Two-dimensional H⁻ in a trap, antisymmetric: a lower bound from the local energy, built term by term

Electrons 1 and 2 move in the xy plane around a fixed nucleus of charge 1. Their distances from it are a and b, and from each other u, and ∇ acts on the coordinates of both. A harmonic trap of frequency 0.3 pulls both towards the nucleus. E is the lowest level with orbital angular momentum 0 whose spatial wave function is antisymmetric in 1 and 2 and even under y → −y. In atomic units
  H = −∇²/2 + V, with V = −1/a − 1/b + 1/u + 9a²/200 + 9b²/200.
A large variational calculation gives E ≈ −1.39002 (computed). The task is to prove a lower bound without a basis set.

Use Hylleraas's coordinates s = a + b, t = a − b and u. Let p = ab, and let c = (a² + b² − u²)/(2ab) be the cosine of the angle at the nucleus. So V = 1/u − s/p + 9s²/400 + 9t²/400, and the configurations are |t| ≤ u ≤ s. The lowest state is unique and has no nodes beyond those that its symmetry forces, so it is χ times a function of s, t and u that is even in t, where χ = st. As ∇²χ = 0, ∇²(χf) = χΔf, where Δf = ∇²f + 2∇χ·∇f/χ. Then
  |∇s|² = 2, |∇t|² = 2, |∇u|² = 2, ∇s·∇t = 0, ∇s·∇u = s(1 − c)/u, ∇t·∇u = t(1 + c)/u, Δs = 4/s + s/p, Δt = 4/t − t/p, Δu = 6/u.

The local energy of φ = χ exp(−S) is
  W = Hφ/φ = V + ΔS/2 − |∇S|²/2.
For any state ψ of this form, integration by parts gives ⟨ψ|H − W|ψ⟩ = ∫|∇ψ − ψ∇φ/φ|²/2 ≥ 0, so E ≥ inf W (Barta's inequality). Here S must be finite inside the region. It may have cusps, but no kink across a surface, which would add a delta function to W. W is concave in the coefficients of S, so optimizing them is a convex problem with one constraint for each configuration, and only a few constraints are active. Adding a multiple of f to S changes W at the rate Δf/2 − ∇S·∇f. It can raise the best bound by at most its coefficient times the sum of these rates, weighted by the active constraints' Lagrange multipliers. Limits are for ε → 0⁺. Where W diverges, the constraint is that its leading coefficient is not negative, and the rates are those of that coefficient. The rates use the printed coefficients. Multipliers and optimized values are only computed. The multipliers add up to 1, apart from those where W diverges, and negligible ones are left out. “Proved” means that W ≥ the bound, with its denominators cleared, was verified rigorously for all configurations by Bernstein subdivision. Proved bounds are rounded down, and the gaps and their percentages come from the bounds and E as printed.

Start with S = αs + βu + γ(a² + b²), for which
  W = 2α/s + (3β + 1)/u + 4γ − β² + 2γa/s + 2γa/t + 2γb/s − 2γb/t + (α − 2)s/(2p) + 9s²/400 + 9t²/400 − (α + γa + γb)² − (γa − γb)² − βs(1 − c)(α + γa + γb)/u − βt(1 + c)(γa − γb)/u.
With γ = −0.15, β = −0.02 and α = 2.01, E ≥ −1.73 is proved, which leaves a gap of 0.34 to the computed E.
At the optimum, the active constraints are:
  (1) s = 2.95, t = 2.69, u = 2.69 (in line on the same side of the nucleus): multiplier 0.52
  (2) s = 2.9, t = 0.3, u = 2.9 (in line on opposite sides of the nucleus): multiplier 0.48
Constraint (1) lies on u = t, where
  W = 2α/s + γ(s + t)/s + γ(s − t)/s + (3β + 1)/t + γ(s + t)/t − γ(s − t)/t + 4γ + 9s²/400 + 9t²/400 + 2(α − 2)s/(s² − t²) − (α + 0.5γ(s + t) + 0.5γ(s − t))² − (β + 0.5γ(s + t) − 0.5γ(s − t))².

Each new term comes from a scan of simple ones, with constants sized from the variational wave function. Every candidate in turn is added, with all the coefficients roughly optimized, and one is picked by how much of the gap it closes, with a penalty for a long Δf. The other candidates shown are sampled afterwards, favouring those that gain, but leaving out any that beat it or nearly tie. Pairs of the candidates shown are tried too, though some may be skipped. A pair is kept only if it looks clearly better than those tried that include the term picked and have no tiny coefficient. The search also tries dropping a term that it added earlier, or changing any constant in it. These tries are reported only when they are adopted.

Round 1. About 90 candidates are tried for a term δf, including these:
  f = s²/(10 + s), Δf = 12/(10 + s) + 2s²/(p(10 + s)) − 12s/(10 + s)² − s³/(p(10 + s)²) + 4s²/(10 + s)³.
  f = ln(5 + s² + t²), Δf = 8(20 + 3s² + 3t²)/(5 + s² + t²)².
  f = u²/(1 + s)², Δf = 16/(1 + s)² − 8s(1 − c)/(1 + s)³ − 8u²/(s(1 + s)³) − 2su²/(p(1 + s)³) + 12u²/(1 + s)⁴.
  f = st²/(s² + t²), Δf = 4(3s² − t²)(s² + st − t²)(s² − st − t²)/(s(s² + t²)²(s² − t²)).
  f = u/(3 + s)², Δf = 6/(u(3 + s)²) − 4s(1 − c)/(u(3 + s)³) − 8u/(s(3 + s)³) − 2su/(p(3 + s)³) + 12u/(3 + s)⁴.
  f = u²/(s + u), Δf = 16/(s + u) − 4s(1 − c)/(s + u)² − 4u²/(s(s + u)²) − 14u/(s + u)² − su²/(p(s + u)²) + 4su(1 − c)/(s + u)³ + 8u²/(s + u)³.
With all the coefficients optimized again:
  f | rates at (1), (2) | weighted sum | best δ | bound
  s²/(10 + s) | 0.72, −0.59 | 0.091 | no gain (meaning under about 1% of what is left to gain)
  ln(5 + s² + t²) | −0.047, −0.33 | −0.18 | −1.4 | −1.51
  u²/(1 + s)² | 0.62, −0.34 | 0.16 | 0.20 | −1.70
  st²/(s² + t²) | −1.5, 2.0 | 0.18 | no gain
  u/(3 + s)² | 0.028, −0.016 | 0.0069 | 1.9 | −1.71
  u²/(s + u) | 1.25, −1.13 | 0.11 | 0.41 | −1.68
Keep ln(5 + s² + t²), so that S = αs + βu + γ(a² + b²) + δ ln(5 + s² + t²).
With δ = −1.4, γ = 0.004, β = −0.01 and α = 2.01, E ≥ −1.516 is proved, which leaves a gap of 0.13.
At the optimum, the active constraints are:
  (1) s = 3.45, t = 3.15, u = 3.15 (in line on the same side of the nucleus): multiplier 0.49
  (2) s = 1.85, t = 0.04, u = 1.85 (in line on opposite sides of the nucleus): multiplier 0.32
  (3) s = 3.4, t = 2.7, u = 3.4 (in line on opposite sides of the nucleus): multiplier 0.19

Round 2. About 90 candidates are tried for a term ηf, including these:
  f = u³/(1 + s)³, Δf = 30u/(1 + s)³ − 18su(1 − c)/(1 + s)⁴ − 12u³/(s(1 + s)⁴) − 3su³/(p(1 + s)⁴) + 24u³/(1 + s)⁵.
  f = st²/(s² + t²).
  f = ln(20 + u²), Δf = 16/(20 + u²) − 8u²/(20 + u²)².
  f = t⁴/s³, Δf = 40t²/s³ + 12t⁴/s⁵ − 7t⁴/(s³p).
  f = t²/(10 + s)², Δf = 12/(10 + s)² − 2t²/(p(10 + s)²) − 8t²/(s(10 + s)³) − 2st²/(p(10 + s)³) + 12t²/(10 + s)⁴.
  f = u²/(10 + s²), Δf = 16/(10 + s²) − 8s²(1 − c)/(10 + s²)² − 12u²/(10 + s²)² − 2s²u²/(p(10 + s²)²) + 16s²u²/(10 + s²)³.
  f = t²/(10 + u²), Δf = 12/(10 + u²) − 2t²/(p(10 + u²)) − 8t²(3 + c)/(10 + u²)² + 16t²u²/(10 + u²)³.
With all the coefficients optimized again:
  f | rates at (1), (2), (3) | weighted sum | best η | bound
  u³/(1 + s)³ | 0.80, −0.39, −0.66 | 0.14 | 0.086 | −1.500
  st²/(s² + t²) | −1.3, 3.2, −0.053 | 0.38 | 0.028 | −1.503
  ln(20 + u²) | 0.36, −0.12, −0.49 | 0.045 | 0.70 | −1.482
  t⁴/s³ | −1.99, 0.00506, 5.06 | −0.012 | no gain
  t²/(10 + s)² | −0.059, 0.043, 0.022 | −0.011 | −0.24 | −1.508
  u²/(10 + s²) | 0.50, −0.28, −0.61 | 0.040 | 0.15 | −1.505
  t²/(10 + u²) | −0.90, 0.45, 0.40 | −0.22 | −0.062 | −1.501
Keep ln(20 + u²), so that S = αs + βu + γ(a² + b²) + δ ln(5 + s² + t²) + η ln(20 + u²).
With η = 0.7, δ = −1.5, γ = 0.004, β = −0.16 and α = 2.007, E ≥ −1.484 is proved, which leaves a gap of 0.094.
At the optimum, the active constraints are:
  (1) s = 3.8, t = 3, u = 3.8 (in line on opposite sides of the nucleus): multiplier 0.37
  (2) s = 3.2, t = 2.9, u = 2.9 (in line on the same side of the nucleus): multiplier 0.35
  (3) s = 1.9, t = 1.6, u = 1.6 (in line on the same side of the nucleus): multiplier 0.14
  (4) s = 1.7, t = 0, u = 1.7 (in line on opposite sides of the nucleus): multiplier 0.14

Round 3. About 80 candidates are tried for a term ζf, including these:
  f = t²u/s², Δf = 2t²(3 + 4c)/(s²u) + 12u/s² + 4t²u/s⁴ − 4t²u/(s²p).
  f = u²/(3 + s²), Δf = 16/(3 + s²) − 8s²(1 − c)/(3 + s²)² − 12u²/(3 + s²)² − 2s²u²/(p(3 + s²)²) + 16s²u²/(3 + s²)³.
  f = t²/(2 + t²), Δf = 12/(2 + t²) − 2t²/(p(2 + t²)) − 28t²/(2 + t²)² + 2t⁴/(p(2 + t²)²) + 16t⁴/(2 + t²)³.
One more from the sample is left out, because its weighted sum of rates is unreliable.
With all the coefficients optimized again:
  f | rates at (1), (2), (3), (4) | weighted sum | best ζ | bound
  t²u/s² | 1.2, 0.38, 3.4, 3.5 | 1.5 | 0.018 | −1.462
  u²/(3 + s²) | −0.64, 0.86, 1.4, −0.59 | 0.18 | 0.10 | −1.468
  t²/(2 + t²) | −0.058, −0.27, −0.49, 3 | 0.24 | 0.035 | −1.477
Keep t²u/s², so that S = αs + βu + γ(a² + b²) + δ ln(5 + s² + t²) + η ln(20 + u²) + ζt²u/s².
With ζ = 0.02, η = 0.73, δ = −1.55, γ = −0.002, β = −0.193 and α = 2.08, E ≥ −1.464 is proved, which leaves a gap of 0.074.

So far, S = 2.08s − 0.193u − 0.002(a² + b²) − 1.55 ln(5 + s² + t²) + 0.73 ln(20 + u²) + 0.02t²u/s²
gives E ≥ −1.464. The gap is 22% of the first one. Optimized, all the terms give −1.462, and leaving out one that was added earlier would give:
  without ln(5 + s² + t²): −1.69
  without ln(20 + u²): −1.496

The search went further. Those steps are left out, as each gained little or was not proved, but they did lead to a better bound. The best one proved is E ≥ −1.445, which leaves a gap of 0.055, and comes from
  S = 2.14s − 0.138u + 0.0656(a² + b²) − 1.47 ln(5 + s² + t²) + 0.44 ln(20 + u²) + 0.03t²u/s² + 0.04st²/(s² + t²) − 3 ln(50 + s² + t²).